Which solvable potential comes closest to the sech well?

In the continuum in three dimensions, H = −∇² + V(r) (ħ = 1, mass ½), with V(r) = −8 sech(r). With n radial nodes, bound the levels (n = 0, ℓ = 0), (n = 0, ℓ = 1) and (n = 1, ℓ = 0) by pointwise comparison with solvable potentials. Errors, in brackets, are relative to the binding energy.

Bounds are rounded outwards (lower ones down, upper ones up). Errors and the gap come from the printed numbers.

Let U be V plus the centrifugal term. If U − W ≥ c everywhere, min–max puts each level above c plus W's level, and U − W ≤ c puts it below. Each c is proved in interval arithmetic, for rounded parameters. Only some of the forms tried are listed. On each side the last is the best, leaving aside any that barely improves on a simpler one. Errors are measured from the middle of the node count's interval.

For n = 0, ℓ = 0, U = −8 sech(r), and a validated node count gives −3.3750 < E < −3.3749.
- The Coulomb form, W = s(s − 1)/r² − b/r, has the level −b²/(2n + 2s)². With s = 1 and b = 2.51: W = −2.51/r and U − W ≥ −2.845, tightest at r ≈ 0.80. Adding −(2.51/2)² ≈ −1.57503 gives E ≥ −4.43 (31%).
- The Pöschl–Teller form, W = α²s(s − 1)/sinh²(αr) − α²b(b + 1) sech²(αr), has the level −α²(b − s − 2n)² if b > s + 2n. With α = 0.72, s = 0.99 and b = 3.25: W = −0.00513216/sinh²(0.72r) − 7.1604 sech²(0.72r) and U − W ≥ −0.7497, tightest at r ≈ 0.52. Adding −(0.72·2.26)² ≈ −2.6478 gives E ≥ −3.398 (0.68%).
- From below, the search found no gain from moving s away from 1 in the Coulomb form.
- The oscillator form, W = s(s − 1)/r² + b²r², has the level b(4n + 2s + 1). With s = 1 and b = 1.36: W = 1.8496r² and U − W ≤ −7.027, tightest at r ≈ 1.1. Adding 1.36·3 ≈ 4.080 gives E ≤ −2.94 (13%).
- Pöschl–Teller, with α = 0.66, s = 1 and b = 3.76: W = −7.79619456 sech²(0.66r) and U − W ≤ 0.004, tightest at r ≈ 0.99 and ∞. Adding −(0.66·2.76)² ≈ −3.3182 gives E ≤ −3.314 (1.8%).
- From above, the search found no gain from moving s away from 1 in the oscillator form.
The gap is 2.5%. This is how far the two best curves lie from U:
r | 0.27 | 0.56 | 0.99 | 1.6 | 2.3
probability inside r | 2% | 15% | 50% | 86% | 98%
Pöschl–Teller, below | 0.063 | 0.0004 | 0.009 | 0.013 | 0.134
Pöschl–Teller, above | 0.167 | 0.074 | 0.00002 | 0.105 | 0.229

For n = 0, ℓ = 1, U = −8 sech(r) + 2/r², and a validated node count gives −1.2295 < E < −1.2294.
- Pöschl–Teller, with α = 0.67, s = 1.96 and b = 3.48: W = 0.84465024/sinh²(0.67r) − 6.99853056 sech²(0.67r) and U − W ≥ −0.2125, tightest at r ≈ 0.82 and 2.0. Adding −(0.67·1.52)² ≈ −1.0371 gives E ≥ −1.250 (1.7%).
- Oscillator, with s = 2 and b = 0.898: W = 2/r² + 0.806404r² and U − W ≤ −5.157, tightest at r ≈ 1.7. Adding 0.898·5 ≈ 4.490 gives E ≤ −0.66 (46%).
- Kratzer, with s = 2.99 and b = 12: W = 5.9501/r² − 12/r and U − W ≤ 2.8883, tightest at r ≈ 2.1. Adding −(12/5.98)² ≈ −4.0268 gives E ≤ −1.138 (7.4%).
- Pöschl–Teller, with α = 0.64, s = 2 and b = 3.72: W = 0.8192/sinh²(0.64r) − 7.19192064 sech²(0.64r) and U − W ≤ 0.0374, tightest at r ≈ 1.4. Adding −(0.64·1.72)² ≈ −1.2118 gives E ≤ −1.174 (4.5%).

For n = 1, ℓ = 0, U = −8 sech(r), and a validated node count gives −0.4197 < E < −0.4196.
- Pöschl–Teller, with α = 0.64, s = 0.98 and b = 3.84: W = −0.00802816/sinh²(0.64r) − 7.61266176 sech²(0.64r) and U − W ≥ −0.1683, tightest at r ≈ 2.9. Adding −(0.64·0.86)² ≈ −0.3029 gives E ≥ −0.472 (12%).
- Kratzer, with s = 1.92 and b = 7.9: W = 1.7664/r² − 7.9/r and U − W ≤ 1.6456, tightest at r ≈ 0.50 and 3.1. Adding −(7.9/5.84)² ≈ −1.8299 gives E ≤ −0.184 (56%).
- Pöschl–Teller, with α = 0.6, s = 1 and b = 3.92: W = −6.943104 sech²(0.6r) and U − W ≤ 0.0006, tightest at r ≈ 1.8 and ∞. Adding −(0.6·0.92)² ≈ −0.3047 gives E ≤ −0.304 (28%).

By these comparisons, the step from (n = 0, ℓ = 1) up to (n = 1, ℓ = 0) is between 0.70 and 0.95, which proves their order.